Frustrating spins 1/2 on an 11-site fragment of the triangular lattice

All 11 sites have spin s = 1/2. H = Σ J Sᵢ·Sⱼ over 17 bonds:
J = 1 on 1–4, 2–6, 3–4, 3–8, 4–5, 4–9, 5–6, 6–7, 6–10, 7–11, 8–9, 10–11
J = x on 1–2, 1–5, 2–5, 3–9, 7–10
As x rises from 0, bound the first point x* at which the ground state's total spin changes.

Bounds are rounded outwards (lower ones down, upper ones up), and the intercepts and slopes of the states' lines are rounded up. Percentages come from the printed bounds.

Write H = A + xB. For x ≤ 0, Lieb–Mattis applies to the sublattices {1,2,3,5,7,9,10} and {4,6,8,11}, of spins 7×1/2 = 7/2 and 4×1/2 = 2, so S = 3/2. Let E be the lowest energy with S = 3/2, and F that of the other 5 sectors. Certified diagonalization (<0.1 s) gives, at x = 0:
S | multiplets | energy ≥ | slope ⟨B⟩ ≤
1/2 | 132 | −4.649 | 0.159
3/2 | 165 | −4.824 | 1.153
5/2 | 110 | −3.563 | 1.181
7/2 | 44 | −2.225 | 1.189
9/2 | 10 | 0.257 | 1.209
The one sector left out has energy ≥ 2.999.

Split B into solvable pieces, with S(…) summing spins:
  0.5 S(1,2,5)² ≥ 0.5×(1/2)×(3/2) = 0.375
  S₃·S₉ ≥ −(1/2)×(1/2 + 1) = −0.75; likewise S₇·S₁₀
Subtract the squares' s(s+1) terms, 1.5×0.75 = 1.125. So B ≥ 0.375 − 2×0.75 − 1.125 = −2.25. By Weyl, F ≥ −4.649 − 2.25x while E's state at x = 0 gives E ≤ −4.823 + 1.153x, so x* ≥ 0.174/3.403 ≥ 0.0511.

E and F are concave, so they lie above their chords and below their states' lines ⟨A⟩ + x⟨B⟩. The spin holds while one of E's lines is under F's chords, and has changed once one of F's lines is under E's chords. A coarse scan first finds the spin changed at x = 0.5, so start there.
x = 0.5: E ≥ −4.27 with line −4.791 + 1.044x, and F ≥ −4.676 (S = 1/2) with line −4.593 − 0.165x.
  −4.823 + 1.153x minus F's chord is −0.174 at 0 and 0.4295 at 0.5, so x* ≥ 0.5×0.174/0.6035 ≥ 0.144.
  −4.593 − 0.165x minus E's chord is 0.231 at 0 and −0.4055 at 0.5, so x* ≤ 0.5×0.231/0.6365 ≤ 0.182.
x = 0.16: E ≥ −4.641 with line −4.821 + 1.13x, and F ≥ −4.639 (S = 1/2) with line −4.635 − 0.019x.
  [0, 0.16] is safe: at worst, at 0.16, −4.640 < −4.639.
  −4.821 + 1.13x minus F's chord is −0.0012 at 0.16 and 0.42 at 0.5, so x* ≥ 0.16 + 0.34×0.0012/0.4212 ≥ 0.1609.
  −4.635 − 0.019x minus E's chord is 0.00296 at 0.16 and −0.3745 at 0.5, so x* ≤ 0.16 + 0.34×0.00296/0.37746 ≤ 0.1627.
x = 0.164: E ≥ −4.6365 with line −4.8215 + 1.129x, and F ≥ −4.6391 (S = 1/2) with line −4.6352 − 0.0229x.
  −4.8215 + 1.129x minus F's chord is −0.00186 at 0.16 and 0.002756 at 0.164, so x* ≥ 0.16 + 0.004×0.00186/0.004616 ≥ 0.1616.
  −4.6352 − 0.0229x minus E's chord is 0.002136 at 0.16 and −0.0024556 at 0.164, so x* ≤ 0.16 + 0.004×0.002136/0.0045916 ≤ 0.1619.

So 0.1616 ≤ x* ≤ 0.1619. The width is 0.19% of the lower end, and Weyl's bound reached 32% of that end. To first order in x, S = 1/2 would cross at (−4.649 + 4.824)/(1.153 − 0.159) ≈ 0.176. Classical spins start to cant near 0.167. Further diagonalization finds a ground state with S = 1/2 at x = 0.163, 0.5, 1 and 1.5; S = 1/2 or 3/2 (tied to rounding) at x = 2, 3, 5 and 10.